Raising a lower bound with cutting planes, one fixed square at a time: one empty orbital and two lone pairs of ozone with its O1–O2 and O2–O3 bonds stretched to 1.80 Å

Ozone (O₃, SMILES O=[O+][O-], with its heavy atoms numbered from the left), with its O1–O2 and O2–O3 bonds stretched from 1.24 to 1.80 Å. We keep 4 electrons in 3 localized RHF/def2-SVP orbitals, and freeze the other 20. Filled in the mean field: 1 = s(O3), 2 = p(O3). Empty: 3 = p′(O3).

Let a_p and b_p remove an up and a down electron from orbital p, and E_pq = a_p†a_q + b_p†b_q. Then H = Σ h_pq E_pq + ½ Σ (pq|rs) (E_pq E_rs − δ_qr E_ps) is defined by these rounded integrals, with h_pq = h_qp and (pq|rs) = (qp|rs) = (rs|pq). Any others are set to zero. That can drop small repulsion integrals. With that and the rounding, this H is only a model of the active space. Energies are in millihartree.
h11 = −3388, h22 = −2756, h33 = −2628, h12 = −1, h13 = 1, h23 = −1
(11|11) = 796, (11|22) = 770, (11|33) = 744, (22|22) = 804, (22|33) = 703, (33|33) = 766
(12|12) = 157, (13|13) = 144, (23|23) = 38
(11|13) = 9, (22|13) = −9, (33|13) = −19
(12|23) = −8

E₀ is the lowest energy of this finite-basis H for 4 electrons with total spin 0. ⟨H⟩ is linear in the moments γ_pq = ⟨E_pq⟩ and Γ(pq|rs) = ⟨E_pq E_rs⟩ − δ_qr γ_ps, the spin-free one- and two-electron reduced density matrices (RDMs). As H is real, we can take the state to be real, with γ_pq = γ_qp and Γ(pq|rs) = Γ(rs|pq) = Γ(qp|sr). Minimizing ⟨H⟩ over all values of the moments that meet a chosen set of necessary conditions is a semidefinite program, and gives a lower bound (the variational 2-RDM method, or bootstrap).

Our operators are the excitations E_pq, the triplet excitations M_pq = √6 b_p†a_q, the singlet pairs S_pq = b_q a_p + b_p a_q, the triplet pairs T_pq = √6 a_q a_p, the hole pairs S† and T†, and c_p = √2 a_p and c†. The square roots only clear fractions. Averaging a state over all directions of its spin leaves γ and Γ unchanged, so we always do so, for trial states too. Then γ and Γ determine the averages of our operators' products. Normal ordering gives
⟨E_pq†E_rs⟩ = δ_pr γ_qs + Γ(qp|rs)
⟨M_pq†M_rs⟩ = 3δ_pr γ_qs − Γ(qp|rs) − 2Γ(qs|rp)
⟨S_pq†S_rs⟩ = Γ(pr|qs) + Γ(ps|qr)
For holes, add 2δ_pq w_rs + 2δ_rs w_pq − δ_ps w_rq − δ_rq w_ps to each Γ(pq|rs), where w = δ − γ.

The N-representability conditions that we impose are:
- Sum rules, two for the number of electrons and one for the total spin: R = Σ γ_pp − 4, R_pq = Σ_r Γ(pq|rr) − 3γ_pq and V_pq = Σ_r Γ(pr|rq) are zero.
- Box bounds: 0 ≤ γ_pp ≤ 2, 0 ≤ Γ(pp|qq) ≤ 4, and any other γ is within ±1 and Γ within ±2.
- ⟨A†A⟩ ≥ 0 for each single operator A above.
- The square O†O has ⟨O†O⟩ ≥ 0 for every real combination O of the operators in a chosen basis, so that their moment matrix ⟨A†B⟩ is positive semidefinite. It has a block for each type of operator, and the constant 1 counts as type E. Complete blocks give the P (S, T), Q (S†, T†) and G (E, M) conditions. With only two holes, Q alone would already be exact.

This H is small enough to diagonalize, so we do that first. To make a trial state, we take the main kets of the exact lowest state, and optimize and round their amplitudes. This trial state, which we don't normalize, gives an upper bound. In its kets, pq creates the singlet pair a_p†b_q† + a_q†b_p†, and pp creates a_p†b_p†.
ψ = 50|11 22⟩ − 8|11 33⟩ − 4|22 33⟩ + |11 23⟩
Its energy is U ≈ −7939.718, and its correlation energy, counted from its first ket, is 17.7. The orbitals hold 1.99, 1.95 and 0.06 electrons. By the gap we mean U minus the lower bound, and by a gain or loss a rise or fall of the lower bound. We also solve with complete blocks beforehand, and use that bound and E₀ to judge our progress and decide when to stop.

We start with the operators that come nearest to annihilating ψ, those whose ⟨A†A⟩ in ψ is under 0.1 times its average over all states with this number and spin:
Block E: E12, E13, E21, E23, E33
Block M: all but M21, M31 and M32
Block S: S13, S23, S33
Block S†: all but S22† and S33†
Block T: T13, T23
Block c: c3
Block c†: c1†, c2†
The bound is then −8288.

Instead of enlarging the basis, we now add cutting planes: single conditions ⟨O†O⟩ ≥ 0, in which O has up to 4 terms with fixed coefficients. The most violated cut on a few operators is the lowest eigenvector of their moment matrix at the minimizer. We also try 1 − θ times that matrix plus θ times the trial state's, which favours an O that nearly annihilates ψ. The eigenvectors are scaled and rounded to integers.

If the square averages to −v at the minimizer and to s in ψ, then moving the minimizer a fraction v/(v + s) of the way to ψ satisfies the cut. So its gain has the ceiling gap × v/(v + s). At each step we search all the operators, in the basis or not, for small sets that give a violated cut, and shortlist up to ten by cheap estimates that use ψ. We make their cuts for θ = 0, 0.5, 0.8 and 0.95, and discard any that the minimizer satisfies. We try the rest by solving again, and keep the best. Those that we show or work through are picked afterwards: the winner, and a random sample that favours cuts from the same set. Choices are made before rounding, and ties or very near ties are broken arbitrarily. Gains, losses and computed bounds follow from the rounded gaps, so a very small gain or loss shows as zero. Moments, matrix entries, weights and other diagnostics are each rounded from unrounded values, so they can disagree in the last digits, or show as zero when small. Numbers are computed in floating point unless they are called proved. Proved bounds are rounded outwards, and the windows between them come from the printed numbers, as do percentages. By the minimizer we mean the optimal moments, taken near their analytic centre if they aren't unique.

The dual solution is a certificate: it writes ⟨H⟩ as the bound plus nonnegative terms, such as weighted squares. A term's slack is its value in ψ, so the slacks add up to the gap and show where the bound, or ψ, falls short. In a tight certificate, an operator's square can therefore have a large weight only if the operator nearly annihilates ψ. A certificate's split into squares isn't unique, so squares that we quote in different places can come from different splits.

Step 1. The gap is 348. We try 21 cuts, and show 6.
Terms with most slack, taking at most one from each block: 144(2 + Γ(13|13)) has 266; 38(2 + Γ(23|23)) has 64.
The minimizer has Γ(13|13) = −2 (−0.15 in ψ; coefficient 144 in ⟨H⟩, counting every term with this moment) and Γ(23|23) = −2 (−0.31 in ψ; coefficient 38 in ⟨H⟩). For A = S33, B = S11 and C = S22,
⟨A†A⟩ = 2Γ(33|33) = 0
⟨A†B⟩ = 2Γ(13|13) = −4, ⟨B†B⟩ = 2Γ(11|11) = 4
⟨A†C⟩ = 2Γ(23|23) = −4, ⟨B†C⟩ = 2Γ(12|12) = 0, ⟨C†C⟩ = 2Γ(22|22) = 4
In ψ, these entries are 0.124; −0.31, 3.975; −0.62, 0.05, 3.898.
θ | O | ⟨O†O⟩ | in ψ | ceiling | gain
0 | 2A + B + C | −24 | 4.7 | 291 | 114
0.8 | 4A + B + C | −56 | 2.5 | 333 | 104
0.95 | 9A + 2C + B | −196 | 1.9 | 345 | 69
0.95 | 7 M13 − M31 | −78 | 1.1 | 343 | 267
0.95 | 4 S22† + 3 S11† + S33† | −52 | 0.1 | 347 | 119
0.95 | 7 S11† + S33† | −52 | 0.7 | 343 | 267
We keep the square of 7 M13 − M31. To see why M13 and M31 go together, note that M13|22 33⟩ = −M31|11 22⟩. These kets have amplitudes −4 and 50 in ψ, so they cancel in M13 − 0.08 M31. Its square averages to 0.00001 in ψ, against 0.037 for M13 alone.

Step 2. The gap is 80.9. We try 16 cuts, and show 8.
The minimizer has Γ(23|23) = −2 (−0.31 in ψ; coefficient 38 in ⟨H⟩) and Γ(22|23) = 1 (0.04 in ψ; coefficient 0 in ⟨H⟩). For A = E23, B = E22 and C = E32,
⟨A†A⟩ = γ33 + Γ(23|32) = 0
⟨A†B⟩ = γ23 + Γ(22|23) = 2, ⟨B†B⟩ = γ22 + Γ(22|22) = 4
⟨A†C⟩ = Γ(23|23) = −2, ⟨B†C⟩ = Γ(22|23) = 1, ⟨C†C⟩ = γ22 + Γ(23|32) = 2
In ψ, these entries are 0.051; 0.071, 3.90; −0.31, 0.04, 1.94.
θ | O | ⟨O†O⟩ | in ψ | ceiling | gain
0 | 2A − B + C | −12 | 4.4 | 59 | 2.4
0.5 | 3A − B + C | −20 | 3.9 | 68 | 2.9
0.8 | 6A + 2C − B | −64 | 5.0 | 75 | 2.8
0.95 | 14A + 3C − B | −208 | 3.1 | 80 | 1.6
0.8 | 3 E23 + E32 | −10 | 0.5 | 77 | 1.7
0.95 | 5 M23 − M32 | −54 | 0.2 | 81 | 31.2
0.95 | 5 S33 + S22 | −36 | 0.8 | 79 | 23.5
0.8 | 3 S22† + S33† | −20 | 1.0 | 77 | 60.7
We keep the square of 3 S22† + S33†. Note that S22†|11 33⟩ = S33†|11 22⟩. These kets have amplitudes −8 and 50 in ψ, so they cancel in S22† + 0.16 S33†. Its square averages to 0 in ψ, against 0.10 for S22† alone.

Step 3. The gap is 20.21. We try 22 cuts, and show 6.
Terms with most slack: the square of E12 + 0.4 E21 − 0.03 E23 + … with weight 196 has 8; the square of M13 − 0.14 M31 with weight 168 has 3.9; the square of S22† + 0.33 S33† with weight 27 has 3.2.
The minimizer has γ33 = 1.54 (0.06 in ψ) and Γ(23|23) = −2 (−0.31 in ψ; coefficient 38 in ⟨H⟩). For A = S33†, B = S22† and C = S23†,
⟨A†A⟩ = 4 − 4γ33 + 2Γ(33|33) = 0.90
⟨A†B⟩ = 2Γ(23|23) = −4, ⟨B†B⟩ = 4 − 4γ22 + 2Γ(22|22) = 2.57
⟨A†C⟩ = −2γ23 + 2Γ(23|33) = −2.00, ⟨B†C⟩ = −2γ23 + 2Γ(22|23) = 0.00, ⟨C†C⟩ = 2 − γ22 − γ33 + Γ(22|33) + Γ(23|32) = 0.02
In ψ, these entries are 3.87; −0.62, 0.10; −0.08, 0.012, 0.002.
θ | O | ⟨O†O⟩ | in ψ | ceiling | gain
0 | 2A + B + C | −18 | 13 | 11.7 | 2.07
0.5 | B + C + A | −8.5 | 2.6 | 15.5 | 3.36
0.8 | 3C + 2B + A | −17 | 1.5 | 18.6 | 2.77
0.95 | 8C + 3B + A | −31 | 0.5 | 19.9 | 1.59
0.95 | 8 M22 − 3 M23 + M32 | −19 | 0.8 | 19.4 | 0.47
0.95 | 4 S11† + 3 S22† + S33† | −37 | 0.2 | 20.1 | 9.93
We keep the square of 4 S11† + 3 S22† + S33†. Since S11† puts an electron into the nearly full s(O3), it nearly annihilates ψ, and its square averages to only 0.025 there.

Step 4. The gap is 10.28. We try 10 cuts, and show 5.
Terms with most slack: the square of M13 − 0.14 M31 with weight 109 has 2.5; 0.50(2 − Γ(11|23)) has 1.0; 1.0(1 − γ23) has 1.0.
The minimizer has γ33 = 0 (0.06 in ψ). For A = M13 and B = M31,
⟨A†A⟩ = 3γ33 − 2Γ(11|33) − Γ(13|31) = 0
⟨A†B⟩ = −3Γ(13|13) = 0.43, ⟨B†B⟩ = 3γ11 − 2Γ(11|33) − Γ(13|31) = 6
In ψ, these entries are 0.0372; 0.465, 5.81.
θ | O | ⟨O†O⟩ | in ψ | ceiling | gain
0 | 12A − B | −4.3 | 0.01 | 10.3 | 5.55
0 | 2 E23 − 1 | −3.0 | 1.1 | 7.5 | 1.50
0.8 | 12 E13 + E31 | −1.4 | <0.01 | 10.3 | 4.19
0.5 | 2 M22 − 2 M33 + M32 | −18 | 4.9 | 8.1 | 1.50
0.8 | 12 S11† + S33† | −2.9 | 0.01 | 10.2 | 5.55
We keep the square of 12 M13 − M31. Since M13 puts an electron into the nearly full s(O3), it nearly annihilates ψ, and its square averages to only 0.037 there.

Step 5. The gap is 4.73. We try 23 cuts, and show 8.
Slack in each block or other part of the certificate, leaving out any that rounds to zero: box bounds 2.25, single operators 0.77, E 0.48, M 0.35, cuts 0.51, S 0.10, S† 0.07, T 0.08, c 0.04, c† 0.08.
Terms with most slack: 0.50(2 − Γ(11|23)) has 1.0; 1.0(1 − γ23) has 1.0; the square of S11† + 0.75 S22† + 0.25 S33† with weight 51 has 0.5.
The minimizer has Γ(11|23) = 2 (0.07 in ψ; coefficient 0 in ⟨H⟩). For A = E23, B = E11 and C = E32,
⟨A†A⟩ = γ33 + Γ(23|32) = 0
⟨A†B⟩ = Γ(11|23) = 2, ⟨B†B⟩ = γ11 + Γ(11|11) = 4
⟨A†C⟩ = Γ(23|23) = −0.22, ⟨B†C⟩ = Γ(11|23) = 2, ⟨C†C⟩ = γ22 + Γ(23|32) = 2
In ψ, these entries are 0.0511; 0.065, 3.98; −0.31, 0.07, 1.94.
θ | O | ⟨O†O⟩ | in ψ | ceiling | gain
0 | 2A − B + C | −6.9 | 4.5 | 2.86 | 1.15
0.5 | 3A − B + C | −11 | 4.0 | 3.5 | 1.42
0.8 | 6A − B + C | −25 | 3.1 | 4.2 | 1.77
0.95 | 18A + 3C − B | −86 | 1.8 | 4.6 | 2.05
0.95 | 7 E23 − 1 | −13 | 3.0 | 3.8 | 1.86
0 | 2 E23 − E22 | −4.0 | 3.8 | 2.43 | 1.00
0.5 | 2 M22 − 2 M33 + M32 | −18 | 4.9 | 3.7 | 1.50
0.8 | 7 S23† + S33† | −24 | 2.9 | 4.2 | 1.72
We keep the square of 18 E23 + 3 E32 − E11. Note that E23|11 33⟩ = E32|11 22⟩. These kets have amplitudes −8 and 50 in ψ, so they cancel in E23 + 0.16 E32. Its square averages to 0.0016 in ψ, against 0.051 for E23 alone.

Step 6. The gap is 2.679. We try 18 cuts, and show 8.
The minimizer has γ33 = 0 (0.06 in ψ). For A = E13 and B = E31,
⟨A†A⟩ = γ33 + Γ(13|31) = 0
⟨A†B⟩ = Γ(13|13) = −0.0833, ⟨B†B⟩ = γ11 + Γ(13|31) = 2
In ψ, these entries are 0.012393; −0.1549, 1.937.
θ | O | ⟨O†O⟩ | in ψ | ceiling | gain
0 | 20A + B | −1.3 | 0.70 | 1.74 | 0.474
0.5 | 15A + B | −0.50 | 0.078 | 2.32 | 0.616
0.8 | 14A + B | −0.33 | 0.029 | 2.46 | 0.616
0.95 | 13A + B | −0.17 | 0.004 | 2.62 | 0.403
0.95 | 13 M13 − M31 | −0.50 | 0.012 | 2.62 | 0.620
0.8 | 7 M23 − M32 | −3.3 | 0.08 | 2.62 | 0.383
0.8 | 14 S11† + S33† | −0.67 | 0.056 | 2.47 | 0.683
0.5 | 7 S22† + S33† | −2.2 | 0.06 | 2.61 | 0.383
We keep the square of 14 S11† + S33†. Note that S11†|22 33⟩ = S33†|11 22⟩. These kets have amplitudes −4 and 50 in ψ, so they cancel in S11† + 0.08 S33†. Its square averages to 0 in ψ, against 0.025 for S11† alone.

Step 7. The gap is 1.996. We try 21 cuts, and show 5.
Slack by part: E 1.39, cuts 0.57, M 0.03, S† 0.01.
Terms with most slack: the square of E23 − 0.98 E21 − 0.83 E12 + 0.03 E33 with weight 9.4 has 1.4; the square of S11† + 0.75 S22† + 0.25 S33† with weight 47 has 0.5.
The minimizer has γ22 = 2.00 (1.95 in ψ) and Γ(12|12) = −0.004 (0.025 in ψ; coefficient 157 in ⟨H⟩). For A = S22†, B = S11† and C = S33†,
⟨A†A⟩ = 4 − 4γ22 + 2Γ(22|22) = 0.006
⟨A†B⟩ = 2Γ(12|12) = −0.009, ⟨B†B⟩ = 4 − 4γ11 + 2Γ(11|11) = 0.024
⟨A†C⟩ = 2Γ(23|23) = −0.29, ⟨B†C⟩ = 2Γ(13|13) = −0.31, ⟨C†C⟩ = 4 − 4γ33 + 2Γ(33|33) = 3.97
In ψ, these entries are 0.0991; 0.0496, 0.0248; −0.6197, −0.31, 3.873.
θ | O | ⟨O†O⟩ | in ψ | ceiling | gain
0 | 6A + 5B + C | −2.3 | 0.50 | 1.64 | 0.796
0.5 | 5B + 5A + C | −1.7 | 0.15 | 1.83 | 1.105
0.8 | 5B + 4A + C | −1.1 | 0.01 | 1.98 | 1.590
0.5 | 24 E23 + 3 E32 − E22 | −5.7 | 2.5 | 1.39 | 0.105
0.95 | 4 S11† + 4 S22† + 4 S23† + S33† | −2.1 | 0.01 | 1.99 | 0.222
We keep the square of 5 S11† + 4 S22† + S33†.

Step 8. The gap is 0.406. We try 16 cuts, and show 8.
The minimizer has Γ(13|31) = −0.084 (−0.050 in ψ; coefficient 144 in ⟨H⟩) and γ33 = 0.095 (0.063 in ψ). For A = S13† and B = S22†,
⟨A†A⟩ = 2 − γ11 − γ33 + Γ(11|33) + Γ(13|31) = 0.0000
⟨A†B⟩ = 2Γ(12|32) = 0.047, ⟨B†B⟩ = 4 − 4γ22 + 2Γ(22|22) = 0.17
In ψ, these entries are 0; 0, 0.10.
θ | O | ⟨O†O⟩ | in ψ | ceiling | gain
0 | 4A − B | −0.21 | 0.10 | 0.275 | 0.089
0.5 | 5A − B | −0.30 | 0.10 | 0.30 | 0.110
0.8 | 9A − B | −0.68 | 0.10 | 0.35 | 0.151
0.95 | 31A − B | −2.7 | 0.10 | 0.39 | 0.188
0.95 | 8 M22 − 5 M23 + M32 | −4.4 | 0.01 | 0.41 | 0.128
0.95 | 10 M22 − 10 M33 − 9 M23 + 2 M32 | −24 | 0.1 | 0.40 | 0.137
0.8 | 8 M33 + 5 M23 − M32 | −4.4 | 0.01 | 0.41 | 0.128
0.95 | 8 S23† + 5 S22† + S33† | −2.9 | 0.01 | 0.40 | 0.128
We keep the square of 31 S13† − S22†.

Step 9. The gap is 0.218. We try 18 cuts, and show 6.
Slack by part: E 0.017, cuts 0.168, M 0.012, S† 0.021.
Terms with most slack: the square of S11† + 0.75 S22† + 0.25 S33† with weight 7.6 has 0.07; the square of E23 + 0.17 E32 − 0.06 E11 with weight 7.7 has 0.043; the square of S13† + 0.58 S23† + 0.04 S11† + 0.04 S12† with weight 24 has 0.021.
The minimizer has γ33 = 0.081 (0.063 in ψ). For A = S23† and B = S33†,
⟨A†A⟩ = 2 − γ22 − γ33 + Γ(22|33) + Γ(23|32) = 0
⟨A†B⟩ = −2γ23 + 2Γ(23|33) = −0.096, ⟨B†B⟩ = 4 − 4γ33 + 2Γ(33|33) = 3.84
In ψ, these entries are 0.00155; −0.0775, 3.873.
θ | O | ⟨O†O⟩ | in ψ | ceiling | gain
0 | 33A + B | −2.5 | 0.45 | 0.185 | 0.022
0.5 | 38A + B | −3.5 | 0.22 | 0.205 | 0.024
0.8 | 40A + B | −3.8 | 0.15 | 0.210 | 0.025
0 | 4 M23 − 3 M22 + 3 M33 − M32 | −1.4 | 0.33 | 0.176 | 0.061
0.8 | 40 M22 + M32 | −5.8 | 0.23 | 0.210 | 0.025
0 | 13 S11† + S33† | −0.023 | 0.0062 | 0.172 | 0.014
We keep the square of 4 M23 − 3 M22 + 3 M33 − M32. Note that M23|11 33⟩ = −M32|11 22⟩. These kets have amplitudes −8 and 50 in ψ, so they cancel in M23 − 0.16 M32. Its square averages to 0 in ψ, against 0.15 for M23 alone.

Step 10. The gap is 0.157. We try 18 cuts, and show 6.
Slack by part: E 0.018, cuts 0.122, M 0.005, S† 0.012.
Terms with most slack: the square of S11† + 0.75 S22† + 0.25 S33† with weight 5.6 has 0.055; the square of M23 − 0.75 M22 + 0.75 M33 − 0.25 M32 with weight 0.89 has 0.019; the square of E12 − 0.4 E21 + … with weight 27 has 0.018.
For A = S11† and B = S33†,
⟨A†A⟩ = 4 − 4γ11 + 2Γ(11|11) = 0.022935
⟨A†B⟩ = 2Γ(13|13) = −0.2976, ⟨B†B⟩ = 4 − 4γ33 + 2Γ(33|33) = 3.8374
In ψ, these entries are 0.024787; −0.3098373, 3.87297.
θ | O | ⟨O†O⟩ | in ψ | ceiling | gain
0 | 13A + B | −0.024 | 0.0062 | 0.125 | 0.011
0.5 | 38A + 3B | −0.20 | 0.006 | 0.152 | 0.016
0.8 | 25A + 2B | −0.076 | 0 | 0.157 | 0.018
0 | 16 M23 + 12 M13 − 3 M32 − M31 | −4.3 | 1.1 | 0.125 | 0.000
0 | 16 M23 − 3 M32 | −1.3 | 1.1 | 0.085 | 0.013
0 | 16 S22† + 3 S33† | −0.87 | 0.75 | 0.084 | 0.013
We keep the square of 25 S11† + 2 S33†.

Step 11. The gap is 0.139. We try 17 cuts, and show 7.
The minimizer has Γ(23|23) = −0.36 (−0.31 in ψ; coefficient 38 in ⟨H⟩) and Γ(22|22) = 1.935 (1.949 in ψ). For A = S22† and B = S33†,
⟨A†A⟩ = 4 − 4γ22 + 2Γ(22|22) = 0.12836
⟨A†B⟩ = 2Γ(23|23) = −0.7124, ⟨B†B⟩ = 4 − 4γ33 + 2Γ(33|33) = 3.8434
In ψ, these entries are 0.099148; −0.619675, 3.873.
θ | O | ⟨O†O⟩ | in ψ | ceiling | gain
0 | 11A + 2B | −0.44 | 0.22 | 0.093 | 0.016
0.5 | 17A + 3B | −1.0 | 0.30 | 0.107 | 0.015
0.8 | 6A + B | −0.084 | 0.0062 | 0.129 | 0.010
0.95 | 31A + 5B | −1.4 | 0.01 | 0.138 | 0.005
0.5 | 40 E23 + 7 E32 − E22 | −2.2 | 0.91 | 0.098 | 0.010
0.5 | 17 M23 + 14 M13 − 3 M32 − M31 | −5.1 | 0.54 | 0.126 | 0.000
0.95 | 31 M23 − 5 M32 | −2.1 | 0.01 | 0.138 | 0.005
We keep the square of 11 S22† + 2 S33†.

Steps 12 and 13, showing only what we keep:
step | gap | θ | O | ⟨O†O⟩ | in ψ | ceiling | gain
12 | 0.123 | 0.5 | 3 S12† − 2 S11† + S22† | −0.12 | 0 | 0.123 | 0.010
13 | 0.113 | 0 | 14 M23 − 11 M22 + 11 M33 − 3 M32 | −1.8 | 0.59 | 0.085 | 0.008

With 13 cuts, the bound is −7939.823 and the gap is 0.105. We stop here, because our limited search finds no candidate that gains much, though a wider one might. These are the cuts' weights in the final certificate, and what each is now worth:
step | gain when added | weight now | loss if removed now
1 | 267 | 0 | 0.000
2 | 60.7 | 0 | 0.000
3 | 9.93 | 0.28 | 0.088
4 | 5.55 | 0.48 | 0.041
5 | 2.05 | 0 | 0.000
6 | 0.683 | 0 | 0.000
7 | 1.590 | 1.8 | 1.775
8 | 0.188 | 0.13 | 0.158
9 | 0.061 | 0 | 0.000
10 | 0.018 | 0.34 | 0.026
11 | 0.016 | 0.051 | 0.025
12 | 0.010 | 0.082 | 0.008
13 | 0.008 | 0.0051 | 0.008
Putting the cuts' terms into the basis instead (6 more operators), so that the solver can choose the coefficients, leaves a gap of 0.003.

For comparison, we can always take the most violated cut that we find, with θ = 0. To offset the factors √6, we divide the violations in blocks M, T and T† by 3 before comparing them. That gives these cuts and gaps: 2 S33 + S11 + S22 → 234.3; 2 S33 + S11 → 189.6; S11† + S33† → 100.6; 3 S23† + 2 S11† + 2 S33† → 98.6; 2 S11† + S33† → 73.9; 2 S11† + 2 S22† + S23† + S33† → 71.3; 2 E23 + E11 + E32 → 61.6; 2 S11† − 2 S23† + S33† → 54.3; 4 S33 + S11 → 47.8; 4 S11† + S33† → 32.0. After as many cuts, the search above had 0.139.

Completing every block, which gives all of P, Q and G, would leave a gap of 0.003. Adding the T1 and T2 conditions as well, ⟨O†O + OO†⟩ ≥ 0 for every cubic O, would leave 0.003.

For a proof in whole numbers, we take the conditions that we chose, and leave out operators or split blocks wherever that loses little. We then search for whole numbers near their sum-of-squares certificate for 1000⟨H⟩, by lattice reduction and simulated annealing, having found nothing good enough for 20⟨H⟩, 40⟨H⟩, 100⟨H⟩ or 400⟨H⟩. Each Gram matrix Z below is given by its lower triangle. It is positive semidefinite, since in Gaussian elimination every pivot is positive, and so Σ Z_AB ⟨A†B⟩ ≥ 0.

M22: 10969
M23: 1210 136
Pivots: 10969, 2.5

S12†: 354076
S13†: −907 302405
S23†: 1000 501 1074
S11†: 1503 14000 0 677
Pivots: 354076, 302403, 1070, 21

Single squares, with |O|² = O†O: 452|12 M13 − M31|² + 5|14 M23 − 11 M22 + 11 M33 − 3 M32|² + 317|4 S11† + 3 S22† + S33†|² + 1789|5 S11† + 4 S22† + S33†|² + 129|31 S13† − S22†|² + 353|25 S11† + 2 S33†|² + 49|11 S22† + 2 S33†|² + 167|3 S12† − 2 S11† + S22†|²
Sum rules: −1280167 R + 80035 R11 − 1002 R12 − 20000 R13 + 334386 R22 + 1816 R23 + 368652 R33 − 225569 V11 − 1002 V12 − 18000 V13 + 26932 V22 + 1814 V23 + 8735 V33
Subtract the averages of all these from 1000⟨H⟩. For example, these coefficients of 1000⟨H⟩ split as follows:
Γ(12|12): 157000 = 157000 (single squares)
Γ(12|21): 157000 = 1503 (single squares) + 354076 (S†) − 198637 (sum rules) + 58 (remainder)
Γ(13|13): 144000 = 143996 (single squares) + 4 (remainder)
Γ(13|31): 144000 = 58429 (single squares) + 302405 (S†) − 216834 (sum rules)
Γ(23|23): 38000 = 38000 (single squares)
Γ(23|32): 38000 = −136 (M) + 1395 (single squares) + 1074 (S†) + 35667 (sum rules)
The remainder is −7939454 − 63γ11 + 4γ12 − 71γ22 − 16γ23 − 2Γ(11|23) + 19Γ(11|33) + 58Γ(12|21) − 4Γ(12|32) + 4Γ(13|13), which by the box bounds is at least −7939878.
So E₀ ≥ −7939878/1000. The computed bound was −7939.823, so this shorter proof gives up 0.055.

With the trial state, we have proved −7939.878 ≤ E₀ ≤ −7939.718, a window of 0.160, or 0.90% of ψ's correlation energy. Our earlier diagonalization gave E₀ ≈ −7939.721, so the lower bound is off by 0.157 and the upper by 0.003.